Entropy of the five-colouring problem on a two-dimensional net with coordination 3, 4 and 5

The infinite net has sites A, B, C and D in each cell (x,y). The bonds are A–B, A–B(−1,0), A–C, A–C(0,−1), A–D(−1,−1), B–C, B–D, C–D and their translates, where a bare letter means cell 0. Each site has one of the colours a, b, c, d, e, and δᵢⱼ is 1 for equal colours and 0 otherwise. The Boltzmann weight has a factor (1 − δᵢⱼ) for each bond. Z sums these weights on a box of N sites with free boundaries. Bound p = lim (ln Z)/N, the entropy per site.

Bounds are rounded outwards (lower ones down, upper ones up). Gaps and percentages come from the printed numbers.

Label sublattices by y mod 2, and give the states a, b, c, d, e independent probabilities (0, 1/2, 0, 0, 1/2) on A₀, B₁ and D₀; (0, 0, 1/2, 1/2, 0) on A₁, B₀ and D₁; (1, 0, 0, 0, 0) on C, which breaks no exclusion. No state has an entropy above p, so p ≥ 0.5198.

Order the sites by y, then x, then letter, and write the weight as a product of one factor W per site, which depends on that site and on a few earlier ones, its shield. Summing over the last site turns its W into a number R(shield), and so on backwards, so each site multiplies Z by between min R and max R. Moving a positive factor from some sites in one W to their translates in another leaves p unchanged, and can make R more even. Each site is numbered 0, and its shield 1, 2, … is the first k of its list, but always includes those before the semicolon, with which it interacts.
A: B(−1,0), C(0,−1), D(−1,−1); D(−1,0), C(1,−1), D(0,−1), C(2,−1)
B: A; C(1,−1), D(0,−1), D(−1,0), C(2,−1), D(1,−1), C(−1,0)
C: B, A; D(−1,0), C(−1,0), D(−2,0), C(1,−1), D(0,−1)
D: C, B; D(−1,0), C(1,−1), D(0,−1), C(2,−1), D(1,−1)
Shield states are listed up to permuting the colours. States that break an exclusion within the shield cannot occur, and are left out.

With nothing moved, only the sites that interact with site 0 matter.
A: W = (1 − δ₀₁)(1 − δ₀₂)(1 − δ₀₃), so R(aaa) = 4, R(aab) = R(aba) = R(abb) = 3, R(abc) = 2.
B: W = (1 − δ₀₁), and R = 4 always.
C: With the exclusion already obeyed on 1–2, W = (1 − δ₀₁)(1 − δ₀₂), and R = 3 always.
D: With the exclusion already obeyed on 1–2, W = (1 − δ₀₁)(1 − δ₀₂), and R = 3 always.
Hence 2 × 4 × 3 × 3 ≤ e^(4p) ≤ 4 × 4 × 3 × 3, and 1.069 ≤ p ≤ 1.243.

At k = 2, move factors from 1,2 of A to 0,2 of B.
A: W = (1 − δ₀₁)(1 − δ₀₂)(1 − δ₀₃) · (3/4)^δ₁₂, so R(aaa) = R(aba) = R(abb) = 4×3/4 = 3, R(aab) = 3×3/4 = 9/4, R(abc) = 2.
B: W = (1 − δ₀₁) · (4/3)^δ₀₂, so R(aa) = 4, R(ab) = 4/3 + 3 = 13/3.
C: With the exclusion already obeyed on 1–2, W = (1 − δ₀₁)(1 − δ₀₂), and R = 3 always.
D: With the exclusion already obeyed on 1–2, W = (1 − δ₀₁)(1 − δ₀₂), and R = 3 always.
Hence 2 × 4 × 3 × 3 ≤ e^(4p) ≤ 3 × 13/3 × 3 × 3, and 1.069 ≤ p ≤ 1.191.

At k = 4, move factors from 1,2 of A to 0,2 of B; 1,3 of A to 0,3 of B; 2,3 of A to 0,3 of C; 1,4 of B to 0,4 of A; 2,3 of C to 0,4 of A and 1,3 of C to 0,4 of B.
A: With the exclusion already obeyed on 1–4, W = (1 − δ₀₁)(1 − δ₀₂)(1 − δ₀₃) · (4/5)^(δ₁₂ + δ₁₃ + δ₂₃) · (36/35)^δ₀₄ · (10/11)^δ₀₄, so R(aaab) = 0.479 + 3×0.512 = 2.015, R(aabb) = R(abab) = R(abbb) = 3×0.800 = 2.400, R(aabc) = R(abac) = R(abbc) = 0.748 + 2×0.800 = 2.348, R(abcb) = R(abcc) = 2 = 2.000, R(abcd) = 0.935 + 1 = 1.935.
B: W = (1 − δ₀₁) · (5/4)^(δ₀₂ + δ₀₃) · (35/36)^δ₁₄ · (10/11)^δ₀₄, so R(aaaa) = 4×35/36 = 35/9, R(aaab) = 43/11, R(aaba) = R(abaa) = 595/144, R(aabb) = R(abab) = 91/22, R(aabc) = R(abac) = 183/44, R(abba) = 2555/576, R(abbb) = 389/88, R(abbc) = 25/16 + 10/11 + 2 = 787/176, R(abca) = 35/8, R(abcb) = R(abcc) = 193/44, R(abcd) = 97/22.
C: With the exclusion already obeyed on 1–2 and 3–4, W = (1 − δ₀₁)(1 − δ₀₂) · (5/4)^δ₀₃ · (11/10)^(δ₁₃ + δ₂₃), so R(abca) = R(abcb) = R(abcd) = 5/4 + 2 = 13/4, and otherwise R = 33/10.
D: With the exclusion already obeyed on 1–2, W = (1 − δ₀₁)(1 − δ₀₂), and R = 3 always.
Hence, rounding outwards, 1.935 × 35/9 × 13/4 × 3 ≤ e^(4p) ≤ 2.400 × 787/176 × 33/10 × 3, and 1.073 ≤ p ≤ 1.167.

Next, arbitrary moved factors are optimized for each side separately, the lower one by a local search. The upper bound is then the Markov entropy decomposition, which replaces the entropy per site by that of a site given its shield. Gaps are relative to Δ ≈ 1.13, the midpoint of the best bounds.
k | shield states | p ≥ | p ≤ | gap/Δ | time
1 | 8 | 1.069 | 1.243 | 15% | 0.06 s
2 | 9 | 1.069 | 1.191 | 11% | 0.05 s
3 | 16 | 1.098 | 1.149 | 4.5% | 0.07 s
4 | 42 | 1.108 | 1.143 | 3.1% | 0.08 s
5 | 153 | 1.111 | 1.138 | 2.4% | 0.1 s
6 | 526 | 1.1245 | 1.1323 | 0.69% | 0.3 s
7 | 2,012 | 1.1262 | 1.1311 | 0.43% | 0.9 s

The Bethe approximation, 1.1632, lies 2.8% of Δ above the best upper bound. At k = 6, the upper bound is 1.243 with nothing moved, no better with one-site factors, 1.1475 with pairs, 1.1339 with triples, 1.1325 with four-site factors and 1.1323 with all.